Electrons at fillings 1/5, 3/8 and 3/5 of bilayer graphene's N = 2 Landau level, above a metal gate

Spin-polarized electrons on the infinite plane are confined to bilayer graphene's N = 2 Landau level, with ν particles per flux quantum. Lengths are in magnetic lengths ℓ, and energies in e²/ℓ. A metal plane at distance 3 gives each charge an opposite image. The pair potential is v(r) = 1/r − 1/√(r² + 36), with transform v̂(k) = 2π(1 − exp(−6k))/k. The level's form factor is F = 1 − (1/2)x + (1/16)x², with x = k². We bound ε, the least interaction energy per particle less the uniform mean field, in this projected model.

Bounds are rounded outwards: lower ones and their terms down, and upper ones (the trial states' energies) up. Gaps and percentages come from the printed numbers.

The guiding centres Rⱼ have a structure factor s = ⟨|Σⱼ exp(ik·Rⱼ)|²⟩/N ≥ 0, averaged over angles and without the mean density's peak. Write x = k² and [f] = ∫s f exp(−x/2) dx. A particle has on average aₘ = 2ν − 2(−1)ᵐ + [Lₘ] ≥ 0 partners of relative angular momentum m, with Laguerre's Lₘ(x). The statistics make aₘ = 0 for even m. Pairs of holes can't be negative in number either, so aₘ ≥ 8 − 4/ν for odd m. With U = (1 − (1/2)x + (1/16)x²)² v̂/(4π), ε = ε₀ + [U]/2, where ε₀ = −½∫U exp(−x/2) dx = −0.29696, rounded down. Since s ≥ 0, any W ≤ U has [W] ≤ [U]. A certificate is a W whose moment the constraints bound from below. Interval arithmetic proves each inequality for all x > 0.

Those are the pair constraints. For three-fermion operators O, ⟨O†O + OO†⟩ ≥ 0 gives matrix conditions on the same unknowns. T2 is for a pair with odd m and a hole with angular momentum j about it, up to some m + j. Its diagonal is aₘ/4 + [ψ] ≥ 1, where ψ = 2(i!/(i + l)!) xˡ Lᵢ⁽ˡ⁾(x)² exp(−x/2), i = min(m, j) and l = |m − j|. T1 is for three particles, up to some total angular momentum, and starts with 3a₁ + a₃ ≥ 16 − 16/(3ν).

ν = 1/5.
W = 0.2052L₀ + 0.1188L₁ + 0.0718L₂ + 0.022L₃ + 0.0215L₄ + 0.0043L₅ = 0.4436 − 0.4359x + 0.3098x²/2 − 0.151x³/6 + 0.043x⁴/24 − 0.0043x⁵/120 ≤ U

x | 0.5 | 1 | 1.5 | 2 | 4 | 5.7 | 10 | 13.8
U | 0.4085 | 0.1578 | 0.0623 | 0.0221 | 0 | 0.0068 | 0.8005 | 4.849
W | 0.2613 | 0.1392 | 0.0621 | 0.0176 | −0.0103 | 0.0067 | 0.7413 | 4.832

So [W] = 0.3068 − 0.8872ν + 0.1188a₁ + 0.022a₃ + 0.0043a₅, and ε ≥ −0.29696 + 0.06468 = −0.23228.

ν = 3/8.
W = 0.0859L₀ + 0.0442L₁ + 0.0296L₂ + 0.0118L₄ + 0.001L₅ = 0.1725 − 0.1556x + 0.1104x²/2 − 0.0572x³/6 + 0.0168x⁴/24 − 0.001x⁵/120 ≤ U

x | 0.5 | 1 | 2.6 | 4 | 7.2 | 10 | 15 | 22.1
U | 0.4085 | 0.1578 | 0.0047 | 0 | 0.0763 | 0.8005 | 7.383 | 44.59
W | 0.1074 | 0.0633 | 0.0045 | −0.0062 | 0.0754 | 0.7698 | 7.193 | 43.84

So [W] = 0.1642 − 0.345ν + 0.0442a₁ + 0.001a₅, and ε ≥ −0.29696 + 0.01741 = −0.27955.

ν = 3/5.
W = 0.0808L₀ + 0.0415L₁ + 0.0287L₂ + 0.0118L₄ + 0.001L₅ = 0.1638 − 0.1511x + 0.1095x²/2 − 0.0572x³/6 + 0.0168x⁴/24 − 0.001x⁵/120 ≤ U

x | 0.5 | 1 | 2 | 2.7 | 4 | 6.8 | 10 | 15
U | 0.4085 | 0.1578 | 0.0221 | 0.0034 | 0 | 0.0460 | 0.8005 | 7.383
W | 0.1008 | 0.0586 | 0.0153 | 0.0033 | −0.0041 | 0.0459 | 0.7611 | 7.150

So [W] ≥ 0.01770 + 0.0415(a₁ − 4/3) + 0.001(a₅ − 4/3), and ε ≥ −0.29696 + 0.00885 = −0.28811.

Upper bounds come from Hartree–Fock states. Uniform occupation gives νε₀, and each density wave adds its direct energy less its exchange. One crystal that converged poorly, and one with nearly the same aₘ as another, are left out.

State | ν = 1/5 | ν = 3/8 | ν = 3/5
uniform occupation | −0.0593 | −0.1113 | −0.1781
stripes | −0.1764 (period 5.2) | −0.2211 (period 4.4) | −0.2491 (period 4.3)
triangular Wigner crystal | −0.2115 | −0.2405 | −0.2604 (of holes)
triangular crystal of 2-particle bubbles | −0.1358 | −0.2199 | −0.2496 (of holes)
triangular crystal of 3-particle bubbles | – | −0.1880 | −0.2314 (of holes)
triangular crystal of 4-particle bubbles | – | – | −0.2105 (of holes)

Optimized lower bounds follow, first from the pair constraints up to a given m, and last with one group of them left out.

Constraints | ν = 1/5 | ν = 3/8 | ν = 3/5 | Time
s ≥ 0 alone | −0.2970 | −0.2970 | −0.2970 | –
m ≤ 1 | −0.2920 | −0.2967 | −0.2969 | 0.03 s
m ≤ 3 | −0.2597 | −0.2900 | −0.2940 | 0.09 s
m ≤ 5 | −0.2322 | −0.2793 | −0.2880 | 0.05 s
m ≤ 7 | −0.2300 | −0.2783 | −0.2875 | 0.06 s
m ≤ 11 | −0.2300 | −0.2781 | −0.2874 | 0.09 s
m ≤ 15 | −0.2297 | −0.2777 | −0.2873 | 0.1 s
m ≤ 19 | −0.2295 | −0.2777 | −0.2873 | 0.1 s
pairs and T1 to 15 | −0.2295 | −0.2774 | −0.2870 | 0.2 s
pairs and T2 to 4 | −0.2295 | −0.2777 | −0.2873 | 0.2 s
pairs and T2 to 10 | −0.2289 | −0.2738 | −0.2825 | 0.7 s
pairs and T1 to 15 and T2 to 16 | −0.2270 | −0.2713 | −0.2813 | 1.5 s
m ≤ 19 without the statistics' zeros | −0.2297 | −0.2787 | −0.2877 | –
m ≤ 19 without aₘ ≥ 0 | −0.2933 | −0.2941 | −0.2873 | –
m ≤ 19 without hole pairs | – | – | −0.2952 | –

With gaps relative to the best trial state's gain over uniform occupation:
At ν = 1/5, −0.2270 ≤ ε ≤ −0.2115 (10%); T1 and T2 close 14% of the gap that pairs leave.
At ν = 3/8, −0.2713 ≤ ε ≤ −0.2405 (24%); T1 and T2 close 17% of the gap that pairs leave.
At ν = 3/5, −0.2813 ≤ ε ≤ −0.2604 (25%); T1 and T2 close 22% of the gap that pairs leave.

The first amplitudes at the relaxations' optima are uncertified, and 0 means under 0.0005.

m | 1 | 3 | 5 | 7
pseudopotential Vₘ | 0.324 | 0.166 | 0.107 | 0.0731
ν = 1/5: aₘ with pair constraints | 0 | 0 | 0 | 0.83
with T1 and T2 | 0 | 0 | 0.29 | 1.29
in the best trial state | 0.01 | 0.17 | 0.71 | 1.38
ν = 3/8: aₘ with pair constraints | 0 | 2.32 | 0.82 | 4.71
with T1 and T2 | 0 | 2.53 | 1.79 | 1.07
in the best trial state | 0.46 | 1.80 | 2.13 | 1.34
ν = 3/5: aₘ with pair constraints | 1.33 | 3.21 | 1.95 | 4.17
with T1 and T2 | 1.37 | 3.33 | 2.45 | 1.82
in the best trial state | 1.72 | 2.67 | 2.74 | 2.19